Lower bounds from spin-reflection positivity for a C₁₄H₁₄ non-Kekulé diradical with one hexagon in the Hubbard model

The molecule is C₁₄H₁₄, with the SMILES [CH2]C(=C)C(=C)C=C1C([CH2])=CC=CC1=C. Its 14 carbons, numbered in that order, have one π orbital each, and the 14 bonds are 1–2–3, 4–5, 6–7–8–9, 10–11–12–13–14, 2–4, 4–6, 7–13 and 8–10. The Hamiltonian is H = −t Σ hᵢⱼ + U Σ nᵢ↑nᵢ↓, where hᵢⱼ = Σσ (c†ᵢσ cⱼσ + h.c.) hops along a bond. Here t = 1 and U = 1, so energies are in units of t.

E(M) is the lowest energy of this finite lattice model with 14 π electrons and Sᶻ = M, that is, with total spin at least M. We certify these energies and the spin gap.

Bounds are rounded outwards (lower ones down, upper ones up), unless marked ≈. Differences and percentages come from the printed numbers.

Atoms 1, 3, 4, 7, 9, 10, 12 and 14 form one sublattice, against six in the other, and we start from half the difference, M = 1. Exchange particles and holes for the down spins, with a sign on one sublattice. A state becomes a 3003×3003 matrix W, indexed by the occupations a of eight up electrons and b of eight down holes. H acts as L(W) = TW + WT + D∘W, where T is the spinless hopping, ∘ multiplies entries, and D(a, b) = 8 − a·b. The cross term is minus a Gram matrix.

Replacing a Hermitian W by |W| can't raise that term and changes no other, so some lowest state has W₀ ⪰ 0 (Lieb). If W ≻ 0 and L(W) ⪰ eW, then E(1) tr(W₀W) = tr(W₀L(W)) ≥ e tr(W₀W). This matrix form of Barta's bound needs only 3003×3003 factorizations for 9,018,009 amplitudes. The Hückel levels are ±2.3231, ±1.9741, ±1.4142, ±1.3061, ±0.9341, ±0.3575 and 0 (twice). W = 1 has L(W) = 2T, so the lowest eight give e ≈ 2×(−8.3091) = −16.6182. The best determinant found gives −13.34938 and a converged Lanczos vector −13.59363. Errors below are measured from the latter, as shares of the correlation energy between the two, 0.24425.

The matrix exp(−βT) is a projected spin-density-wave state, and multiplying its entries by exp(−gD), a Gutzwiller factor, keeps it positive. With tr W² = 1 and δ = 10⁻⁷ added to the diagonal, the largest e and the Rayleigh quotient bracket E(1) (a dash is below −100):

β | g = 0 | g = 0.1 | g = 0.2
0.5 | [−14.42, −10.1] | [−14.53, −9.6] | [−14.7, −9.1]
1 | [−42, −12.60] | [−13.96, −12.4] | [−14.03, −12.2]
3 | [–, −13.30] | [−30, −13.45] | [−25, −13.48]

The best lower bound here, at β = 1 and g = 0.1, errs by 150%, and the best upper bound, at β = 3 and g = 0.2, by 47%. The latter state's own lower bound is worse than that of W = 1. Lanczos vectors grown from W = 1 needn't be positive, so δ is tuned for their lower bounds.

steps | least eigenvalue of W | δ | E(1) ≥ | error | E(1) ≤ | error
8 | −0.01 | 0.03 | −13.94 | 142% | −12.950 | 264%
16 | −0.02 | 0.3 | −15.01 | 580% | −13.551 | 17%
32 | −5×10⁻⁵ | 0.001 | −14.49 | 367% | −13.59362 | 0.0041%

After 97 Lanczos steps, W's eigenvalues begin 0.958, 0.144, 0.138, 0.096 and 0.089, and 760 of the 3003 are below 10⁻⁷. With δ = 10⁻⁹ it proves −13.59364 ≤ E(1) ≤ −13.59363, in 220 s. Other sectors go the same way.

M | size of W | free electrons | E(M) ≥ | E(M) ≤ | E(M) − E(M − 1)
0 | 3432 | −16.6182 | −13.5937 | −13.5936 | –
1 | 3003 | −16.6182 | −13.5937 | −13.5936 | [−0.0001, 0.0001]
2 | 2002 | −15.9032 | −13.0849 | −13.0848 | [0.5087, 0.5089]
3 | 1001 | −14.0350 | −11.5693 | −11.5692 | [1.5155, 1.5157]
4 | 364 | −11.4228 | −9.4238 | −9.4237 | [2.1454, 2.1456]
5 | 91 | −8.5944 | −7.0816 | −7.0815 | [2.3421, 2.3423]
6 | 14 | −4.6462 | −3.8141 | −3.8140 | [3.2674, 3.2676]
7 | 1 | 0.0000 | 0.0000 | 0.0000 | [3.8140, 3.8141]

So E(1) belongs to a triplet, no state lies more than 0.0001 below it, and the lowest state of higher spin is 0.5087 to 0.5089 above it, against 0.7150 for free electrons.